The monomer–dimer gas on a three-dimensional net with coordination 3 and 4

The infinite net has sites A, B, C and D in each cell (r₁,r₂,r₃). The bonds are A–B(0,1,0), A–C, A–D(0,0,−1), B–B(1,0,0), B–C, C–D, D–D(1,0,0) and their translates, where a bare letter means cell 0. Dimers cover bonds, no two sharing a site, with activity z = 1/4. Bound the pressure p = lim (ln Z)/N per site.

Bounds are rounded outwards (lower ones down, upper ones up). Gaps and percentages come from the printed numbers.

By Heilmann–Lieb the matching polynomial's roots are real, with squares x ≤ 4(4 − 1) = 12. So p is the mean of g(x) = ½ ln(1 + (1/4)x), whose derivatives alternate in sign. By Godsil, ⟨xᵏ⟩ counts closed walks of length 2k on the tree of self-avoiding paths.

From A or C, the paths of 1, 2, … steps number 3, 8, 22, 54, 134, and the closed walks of 2, 4, … steps 3, 3² + 2×3 + 2 = 17, 3³ + 2×3×8 + 2×3² + 2² + 22 = 119, then 923 and 7591.
From B or D, the paths of 1, 2, … steps number 4, 10, 24, 62, 160, and the closed walks of 2, 4, … steps 4, 4² + 2×2 + 2×3 = 26, 4³ + 2×4×10 + 2×2² + 2×3² + 24 = 194, then 1552 and 12966.
With two rings of 6 bonds per cell, the mean first departs from that on the tree of all non-reversing paths at k = 6: 176437/2 − 12×2/4 = 176425/2.

For k = 0, 1, …, the moments mₖ = ⟨xᵏ⟩ begin 1, 7/2, 43/2, 313/2, 2475/2, 20557/2, 176425/2, 1550073/2. The means of (12 − x)xᵏ begin 17/2, 41/2, 203/2, 1281/2, 9143/2, 70259/2.

A Gauss, Radau or Lobatto rule replaces the spectrum by a few weighted nodes with the same moments up to order K, fixing none, one or both ends of x's range as nodes. The others are the roots of a polynomial that is orthogonal under the weight which vanishes at those ends. The rule integrates a Hermite interpolant of g, whose remainder has one sign, so rules with a node at 0 give lower bounds and the others upper bounds.
K = 1: Lobatto gives (17/24) g(0) + (7/24) g(12), so p ≥ 0.202.
   Gauss gives g(7/2), so p ≤ 0.315.
K = 2: Radau gives (37/86) g(0) + (49/86) g(43/7), so p ≥ 0.265.
   Radau gives (289/326) g(41/17) + (37/326) g(12) ≈ 0.209 + 0.079, so p ≤ 0.288.
K = 3: Lobatto gives (295/812) g(0) + 0.5874 g(203/41) + (57/1156) g(12) ≈ 0 + 0.23657 + 0.03418, so p ≥ 0.2707.
   Gauss, from the roots of 37x² − 325x + 342, gives 0.64070 g(1.2224) + 0.35930 g(7.5614) ≈ 0.08543 + 0.19068, so p ≤ 0.2762.
K = 4: Radau, from the roots of 171x² − 1933x + 4228, gives 0.2694 g(0) + 0.4824 g(2.965) + 0.248184 g(8.33914) ≈ 0 + 0.13377 + 0.13979, so p ≥ 0.2735.
   Radau, from the roots of 885x² − 6727x + 5656, gives 0.57350 g(0.9627) + 0.40475 g(6.638) + 0.021748 g(12) ≈ 0.0618 + 0.1980 + 0.0151, so p ≤ 0.2749.
K = 5: Lobatto, from the roots of 2828x² − 28705x + 53767, gives 0.2412 g(0) + 0.45512 g(2.4781) + 0.293970 g(7.67219) + 0.009731 g(12) ≈ 0 + 0.109714 + 0.157408 + 0.006745, so p ≥ 0.27386.
   Gauss, from the roots of 1139x³ − 15820x² + 54027x − 27218, gives 0.4540 g(0.6069) + 0.36522 g(4.466) + 0.18073 g(8.817) ≈ 0.03207 + 0.13691 + 0.10523, so p ≤ 0.27421.
K = 6: Radau, from the roots of 27218x³ − 448147x² + 2083535x − 2383792, gives 0.1959 g(0) + 0.3830494 g(1.704034) + 0.28476261 g(5.6267635) + 0.13629715 g(9.1342992) ≈ 0 + 0.06796815 + 0.12504677 + 0.08102407, so p ≥ 0.274038.
   Radau, from the roots of 311218x³ − 3959795x² + 12004315x − 5118164, gives 0.4157 g(0.5081) + 0.358803 g(3.88531) + 0.22114 g(8.3301) + 0.004384 g(12) ≈ 0.024855 + 0.121761 + 0.124474 + 0.003039, so p ≤ 0.274129.

Gaps are relative to the last row's midpoint, p ≈ 0.274, and K = 9 is skipped.
K | p ≥ | p ≤ | gap/p
6 | 0.274038 | 0.274129 | 0.033%
7 | 0.274059 | 0.274084 | 0.0091%
8 | 0.2740712 | 0.2740779 | 0.0024%
10 | 0.27407362 | 0.27407414 | 0.00019%
11 | 0.27407373 | 0.27407389 | 5.8×10⁻⁵%
These rules and 16 exact moments took 0.8 s. The Mayer series begins 7/16 − 43/128 + 313/768 − 2475/4096 ≈ −0.09513, with growing terms from the second on. Over a range of z, K = 8 gives:
z | p ≥ | p ≤
1/16 | 0.093067 | 0.093068
1/8 | 0.164721 | 0.164722
1/4 | 0.274071 | 0.274078
1/2 | 0.42592 | 0.42605
1 | 0.6192 | 0.6204
5/2 | 0.9275 | 0.9361

The covered share of the sites is ρ = ⟨zx/(1 + zx)⟩. Its derivatives in x alternate too, and the rules without the top node are Padé approximants. These are the first few.
ρ ≤ 7z/(2 + 7z) ≤ 0.4667
ρ ≥ 49z/(14 + 86z) ≥ 0.3450
ρ ≤ (259z + 684z²)/(74 + 650z + 684z²) ≤ 0.3850
ρ ≥ (1197z + 6178z²)/(342 + 3866z + 8456z²) ≥ 0.3730
ρ ≤ (7973z + 61763z² + 54436z³)/(2278 + 31640z + 108054z² + 54436z³) ≤ 0.3768
K = 11 gives 0.3759285 ≤ ρ ≤ 0.3759304. The Bethe approximation, which ignores rings, gives p ≈ 0.2740725, and that lies 0.00045% of p below the lower bound.